Temple's inequality for the transverse-field Ising model on a wheel with five spokes

The bonds ⟨ij⟩ are 1–2, 1–5, 1–6, 2–3, 2–6, 3–4, 3–6, 4–5, 4–6, 5–6. With Pauli matrices, H = Σ J ZᵢZⱼ − Σ h Xᵢ. Enclose the lowest eigenvalue E₀ for
  (a) J = 2 on 1–2, 1–5, 2–3, 3–4, 4–5 and −2 elsewhere; h = 3 on site 6 and 1 elsewhere
  (b) J = −1; h = 3

Bounds on energies and overlaps are rounded outwards (lower ones down, upper ones up). Percentages come from the rounded numbers as printed.

(a) No off-diagonal element is positive, so by Perron–Frobenius some ground state is nonnegative and has every symmetry. Up to the site permutations (1 2 3 4 5) and (1 2)(3 5), and flipping all spins, the amplitudes (with their weights) are ψ₁ on ↑↑↑↑↑↑ (2), ψ₂ on ↓↑↑↑↑↑ (10), ψ₃ on ↑↑↑↑↑↓ (2), ψ₄ on ↓↓↑↑↑↑ (10), ψ₅ on ↓↑↓↑↑↑ (10), ψ₆ on ↓↑↑↑↑↓ (10), ψ₇ on ↓↓↓↑↑↑ (10), ψ₈ on ↓↓↑↓↑↑ (10). The weight w counts the configurations that share an amplitude. H is symmetric for the squared norm Σ wψ², and ⟨H⟩ = Σ wψ(Hψ)/Σ wψ². On the amplitudes, H acts as
  (Hψ)₁ = −5ψ₂ − 3ψ₃
  (Hψ)₂ = −ψ₁ − 4ψ₂ − 2ψ₄ − 2ψ₅ − 3ψ₆
  (Hψ)₃ = −3ψ₁ + 20ψ₃ − 5ψ₆
  (Hψ)₄ = −2ψ₂ − 5ψ₇ − ψ₈
  (Hψ)₅ = −2ψ₂ − 8ψ₅ − ψ₇ − 5ψ₈
  (Hψ)₆ = −3ψ₂ − ψ₃ + 8ψ₆ − 2ψ₇ − 2ψ₈
  (Hψ)₇ = −5ψ₄ − ψ₅ − 2ψ₆ + 4ψ₇
  (Hψ)₈ = −ψ₄ − 5ψ₅ − 2ψ₆ − 4ψ₈

Delete row and column 5. What is left maps (4, 5, 1, 3, 2, 2, 2) to (−28, −36, −2, −22, −8, −11, −15), so none of its levels is below the smallest entry-by-entry ratio of the second vector to the first (Barta). By interlacing, the second level of these equations is at least β = −15/2. Then ⟨(H − E₀)(H − β)⟩ ≥ 0 gives E₀ ≥ ⟨H⟩ − σ²/(β − ⟨H⟩), for a state of variance σ² with ⟨H⟩ < β (Temple), while E₀ ≤ ⟨H⟩.

ψ = (1, 1, 0, 1, 4, 1, 1, 3) has Hψ = (−5, −18, −8, −10, −50, −3, −7, −35), and
  ⟨ψ|ψ⟩ = 2 + 10 + 10 + 160 + 10 + 10 + 90 = 292
  ⟨ψ|Hψ⟩ = −10 − 180 − 100 − 2000 − 30 − 70 − 1050 = −3440
  ⟨Hψ|Hψ⟩ = 50 + 3240 + 128 + 1000 + 25000 + 90 + 490 + 12250 = 42248
So ⟨H⟩ = −3440/292 = −860/73 ≤ −11.7808 and σ² = 42248/292 − (3440/292)² ≈ 5.8972. In terms of the three sums, Temple's bound is (β⟨ψ|Hψ⟩ − ⟨Hψ|Hψ⟩)/(β⟨ψ|ψ⟩ − ⟨ψ|Hψ⟩), so E₀ ≥ [−(15/2)·(−3440) − 42248]/[−(15/2)·292 + 3440] = −13.1584.

ψ = (2, 5, 1, 2, 15, 2, 2, 10) has Hψ = (−28, −62, 4, −30, −182, −24, −21, −121), and
  ⟨ψ|ψ⟩ = 8 + 250 + 2 + 40 + 2250 + 40 + 40 + 1000 = 3630
  ⟨ψ|Hψ⟩ = −112 − 3100 + 8 − 600 − 27300 − 480 − 420 − 12100 = −44104
  ⟨Hψ|Hψ⟩ = 1568 + 38440 + 32 + 9000 + 331240 + 5760 + 4410 + 146410 = 536860
So ⟨H⟩ = −44104/3630 ≤ −12.1498 and σ² = 536860/3630 − (44104/3630)² ≈ 0.2762. Then E₀ ≥ [−(15/2)·(−44104) − 536860]/[−(15/2)·3630 + 44104] ≥ −12.2093. This state's squared overlap with the ground state is at least (β − ⟨H⟩)/(β − E₀) (Eckart), and so by the lower bound at least 0.987.

Hence −12.2093 ≤ E₀ ≤ −12.1498, a gap of 1.4% of the trial energy's depth below the best unsymmetrized configuration (at −8). Numerically (uncertified) E₀ ≈ −12.1639, so the lower bound has 76% of the slack.

(b) Now
  (Hψ)₁ = −10ψ₁ − 15ψ₂ − 3ψ₃
  (Hψ)₂ = −3ψ₁ − 4ψ₂ − 6ψ₄ − 6ψ₅ − 3ψ₆
  (Hψ)₃ = −3ψ₁ − 15ψ₆
  (Hψ)₄ = −6ψ₂ − 2ψ₄ − 9ψ₇ − 3ψ₈
  (Hψ)₅ = −6ψ₂ + 2ψ₅ − 3ψ₇ − 9ψ₈
  (Hψ)₆ = −3ψ₂ − 3ψ₃ + 2ψ₆ − 6ψ₇ − 6ψ₈
  (Hψ)₇ = −9ψ₄ − 3ψ₅ − 6ψ₆
  (Hψ)₈ = −3ψ₄ − 9ψ₅ − 6ψ₆ + 4ψ₈

Delete row and column 2. What is left maps (3, 5, 5, 3, 4, 5, 4) to (−45, −69, −67, −45, −61, −78, −50), so β = −78/5.

ψ = (4, 2, 1, 1, 1, 1, 1, 1) has Hψ = (−73, −35, −27, −26, −22, −19, −18, −14), and
  ⟨ψ|ψ⟩ = 32 + 40 + 2 + 10 + 10 + 10 + 10 + 10 = 124
  ⟨ψ|Hψ⟩ = −584 − 700 − 54 − 260 − 220 − 190 − 180 − 140 = −2328
  ⟨Hψ|Hψ⟩ = 10658 + 12250 + 1458 + 6760 + 4840 + 3610 + 3240 + 1960 = 44776
So ⟨H⟩ = −2328/124 = −582/31 ≤ −18.7741 and σ² = 44776/124 − (2328/124)² ≈ 8.6264. Then E₀ ≥ [−(78/5)·(−2328) − 44776]/[−(78/5)·124 + 2328] = −5287/246 ≥ −21.4919.

ψ = (13, 7, 5, 5, 4, 4, 4, 3) has Hψ = (−250, −133, −99, −97, −73, −70, −81, −63), and
  ⟨ψ|ψ⟩ = 338 + 490 + 50 + 250 + 160 + 160 + 160 + 90 = 1698
  ⟨ψ|Hψ⟩ = −6500 − 9310 − 990 − 4850 − 2920 − 2800 − 3240 − 1890 = −32500
  ⟨Hψ|Hψ⟩ = 125000 + 176890 + 19602 + 94090 + 53290 + 49000 + 65610 + 39690 = 623172
So ⟨H⟩ = −32500/1698 ≤ −19.1401 and σ² = 623172/1698 − (32500/1698)² ≈ 0.6576. Then E₀ ≥ [−(78/5)·(−32500) − 623172]/[−(78/5)·1698 + 32500] ≥ −19.3260. This state's squared overlap with the ground state is at least 0.950.

Hence −19.3260 ≤ E₀ ≤ −19.1401, a gap of 2.0% of the trial energy's depth below the best unsymmetrized configuration (at −10). Numerically E₀ ≈ −19.1639, so the lower bound has 87% of the slack.